Order of two Bloch levels at Γ in a simple cubic lattice with space group P4̄3m

A particle in the infinite continuum has H = −∇² + V, with

V = 0.2 C₁ − 0.2 C₂ − 0.4 C₃
C₁ = cos x + cos y + cos z
C₂ = cos(x + y) + cos(x − y) + cyclic
C₃ = sin x sin y sin z

Lengths are in units of a/2π and energies of (2πħ/a)²/2m, for a cube of side a. Reciprocal vectors G = (h, j, l) have integer entries, and |G|² = h² + j² + l².

At Bloch vector k = (0, 0, 0), sector A is even under (x, y, z) → (−x, y, −z), and odd under (−y, −x, z). Sector B is odd under (−y, −x, z) and (−x, −y, z). Bound their lowest levels, E_A and E_B, and Δ = E_B − E_A. “+ cyclic” adds the two images, under x → y → z → x, of all the terms before it in its sum.

Bounds are rounded outwards (lower ones down, upper ones up). Percentages, and bounds on Δ for this V, come from the printed numbers.

Term by term V ≥ −(0.2×3 + 0.2×6 + 0.4×1) = −2.2, and subdividing the cell proves V ≥ v = −1.81.

Sector A has symmetrized waves of kinetic energy 1, 2, 4, …, of which ten are needed.

function | kinetic energy t | mean square
f₁ = cos x − cos y | 1 | 1
f₂ = cos x cos z − cos y cos z | 2 | 1/2
f₃ = cos 2x − cos 2y | 4 | 1
f₄ = cos 2x cos y − cos x cos 2y | 5 | 1/2
f₅ = cos 2x cos z − cos 2y cos z | 5 | 1/2
f₆ = cos x cos 2z − cos y cos 2z | 5 | 1/2
f₇ = cos 2x cos y cos z − cos x cos 2y cos z | 6 | 1/4
f₈ = sin 2x sin y sin z − sin x sin 2y sin z | 6 | 1/4
f₉ = cos 2x cos 2z − cos 2y cos 2z | 8 | 1/2
f₁₀ = sin 2x sin y sin 2z − sin x sin 2y sin 2z | 9 | 1/4

C₁f₁ = f₂ + (1/2) f₃
C₂f₁ = −f₁ + f₄ + f₅
C₃f₁ = (1/2) f₈
Vf₁ = 0.2 f₁ + 0.2 f₂ + 0.1 f₃ − 0.2 f₄ − 0.2 f₅ − 0.2 f₈
C₁f₂ = (1/2) f₁ + (1/2) f₅ + (1/2) f₆
C₂f₂ = −f₂ + (1/2) f₃ + f₇ + (1/2) f₉
C₃f₂ = (1/4) f₁₀
Vf₂ = 0.1 f₁ + 0.2 f₂ − 0.1 f₃ + 0.1 f₅ + 0.1 f₆ − 0.2 f₇ − 0.1 f₉ − 0.1 f₁₀

So f₁ has energy θ = 1 + 0.2 = 1.2, and squared couplings (after normalization) w₂ = 0.2²/2 = 0.02, w₃ = 0.1² = 0.01, w₄ = 0.2²/2 = 0.02, w₅ = 0.2²/2 = 0.02 and w₈ = 0.2²/4 = 0.01. Orthogonal to f₁ and f₂, H ≥ t + v ≥ 4 − 1.81 = 2.19. So E = 1.14 is a lower bound if the Schur complement of H − E on f₁ and f₂ is nonnegative. Each other function lowers that by at most the product of its couplings over t + v − E, which leaves [[a, b], [b, c]], with
a = 0.06 − 0.01/1.05 − 0.04/2.05 − 0.01/3.05 ≥ 0.027
c = 0.53 − 0.01/1.05 − 0.01/2.05 − 0.01/3.05 − 0.005/5.05 − 0.0025/6.05 ≥ 0.51
|b| = |0.1 + 0.01/1.05 + 0.01/2.05| ≤ 0.115
As a > 0 and ac ≥ b², E_A ≥ 1.14. From above, f₁ + u f₂ has energy (1.2 + 0.2 u + 1.1 u²)/(1 + 0.5 u²), and u = −0.2 gives E_A ≤ 1.19.

Sector B starts at t = 1, 2, 2, …, of which 15 are needed.

function | t | mean square
g₁ = sin x + sin y | 1 | 1
g₂ = sin(x + y) | 2 | 1/2
g₃ = sin x sin z + sin y sin z | 2 | 1/2
g₄ = sin x cos z + sin y cos z | 2 | 1/2
g₅ = sin(x + y) cos z | 3 | 1/4
g₆ = sin 2x + sin 2y | 4 | 1
g₇ = sin(2x + y) + sin(x + 2y) | 5 | 1
g₈ = sin 2x sin z + sin 2y sin z | 5 | 1/2
g₉ = sin 2x cos z + sin 2y cos z | 5 | 1/2
g₁₀ = sin(2x − y) − sin(x − 2y) | 5 | 1
g₁₁ = sin(2x + y) sin z + sin(x + 2y) sin z | 6 | 1/2
g₁₂ = sin(2x + y) cos z + sin(x + 2y) cos z | 6 | 1/2
g₁₃ = sin(2x − y) sin z − sin(x − 2y) sin z | 6 | 1/2
g₁₄ = sin(2x + 2y) | 8 | 1/2
g₁₅ = sin(2x + 2y) sin z | 9 | 1/4

C₁g₁ = g₂ + g₄ + (1/2) g₆
C₂g₁ = 2 g₅ + (1/2) g₇ + g₉ + (1/2) g₁₀
C₃g₁ = (1/2) g₃ − (1/4) g₁₁ + (1/4) g₁₃
Vg₁ = 0.2 g₂ − 0.2 g₃ + 0.2 g₄ − 0.4 g₅ + 0.1 g₆ − 0.1 g₇ − 0.2 g₉ − 0.1 g₁₀ + 0.1 g₁₁ − 0.1 g₁₃
C₁g₂ = (1/2) g₁ + g₅ + (1/2) g₇
C₂g₂ = g₄ + (1/2) g₆ + g₁₂ + (1/2) g₁₄
C₃g₂ = (1/4) g₈ − (1/4) g₁₅
Vg₂ = 0.1 g₁ − 0.2 g₄ + 0.2 g₅ − 0.1 g₆ + 0.1 g₇ − 0.1 g₈ − 0.2 g₁₂ − 0.1 g₁₄ + 0.1 g₁₅

Here θ = 1, and w₂ = 0.2²/2 = 0.02, w₃ = 0.2²/2 = 0.02, w₄ = 0.2²/2 = 0.02, w₅ = 0.4²/4 = 0.04, w₆ = 0.1² = 0.01, w₇ = 0.1² = 0.01, w₉ = 0.2²/2 = 0.02, w₁₀ = 0.1² = 0.01, w₁₁ = 0.1²/2 = 0.005 and w₁₃ = 0.1²/2 = 0.005. Keeping g₁ and g₂, with E = 0.118 below 2 − 1.81:
a = 0.882 − 0.04/0.072 − 0.04/1.072 − 0.01/2.072 − 0.04/3.072 − 0.01/4.072 ≥ 0.2688
c = 0.941 − 0.02/0.072 − 0.01/1.072 − 0.01/2.072 − 0.015/3.072 − 0.02/4.072 − 0.005/6.072 − 0.0025/7.072 ≥ 0.638
|b| = |0.1 + 0.02/0.072 + 0.02/1.072 + 0.01/2.072 + 0.01/3.072| ≤ 0.4046
As a > 0 and ac ≥ b², E_B ≥ 0.118. From above, g₁ + u g₂ has energy (1 + 0.2 u + u²)/(1 + 0.5 u²), and u = −0.2 gives E_B ≤ 0.981.

So far −1.072 ≤ Δ ≤ −0.159, which already puts B lower. Now let P project on a sector's n functions of least kinetic energy, listed above or not. Ritz's upper bound ignores the rest. Schur's lower bound keeps the couplings to them, but lowers V to −1.81 among them. Aronszajn's lowers W = V + 1.81 ≥ 0 to WP(PWP)⁻¹PW, and also bounds the second level, which Temple's inequality needs.

sector | n | Ritz (upper) | Schur | Aronszajn | Temple | (upper − best lower)/splitting | time
A | 1 | 1.20 | 0.17 | 0.18 | no bound | 364% | 4 ms
A | 3 | 1.176 | 1.148 | 1.149 | 1.117 | 9.6% | 4 ms
A | 8 | 1.16010 | 1.15985 | 1.15986 | 1.15867 | 0.086% | 4 ms
A | 20 | 1.1599113 | 1.1599055 | 1.1599055 | 1.1598502 | 0.0021% | 5 ms
A | 46 | 1.15990632 | 1.15990631 | 1.15990631 | 1.15990624 | 3.6×10⁻⁶% | 7 ms
B | 1 | 1.00 | 0.11 | 0.15 | no bound | 303% | 3 ms
B | 4 | 0.94 | 0.75 | 0.77 | 0.35 | 61% | 3 ms
B | 13 | 0.8840 | 0.8772 | 0.8774 | 0.8571 | 2.4% | 5 ms
B | 29 | 0.87950 | 0.87936 | 0.87937 | 0.87832 | 0.046% | 6 ms
B | 74 | 0.87938579 | 0.87938555 | 0.87938555 | 0.87938154 | 8.6×10⁻⁵% | 14 ms

Hence −0.28052077 ≤ Δ ≤ −0.28052052, and B is lower. Among all the levels at this k (uncertified), E_A is shared by bands 6 and 7 and E_B is shared by bands 3 to 5.

First-order perturbation theory gives Δ = −0.2. Second order gives 1.2 − 0.02/1 − 0.01/3 − 0.04/4 − 0.01/5 ≈ 1.1647 for A, which is provably too high, by about 1.7% of |Δ|. For B it gives 1 − 0.06/1 − 0.04/2 − 0.01/3 − 0.04/4 − 0.01/5 ≈ 0.9047, which is provably too high, by about 9.0% of |Δ|.

With λV in place of V, the two unrounded second-order sums predict Δ ≈ −0.2 λ − 0.06 λ².

λ | predicted | certified Δ
−1 | 0.140 | [0.156, 0.157]
0.25 | −0.0538 | [−0.0541, −0.0540]
0.5 | −0.115 | [−0.118, −0.117]
1 | −0.260 | [−0.281, −0.280]
2 | −0.640 | [−0.760, −0.759]
4 | −1.76 | [−1.90, −1.89]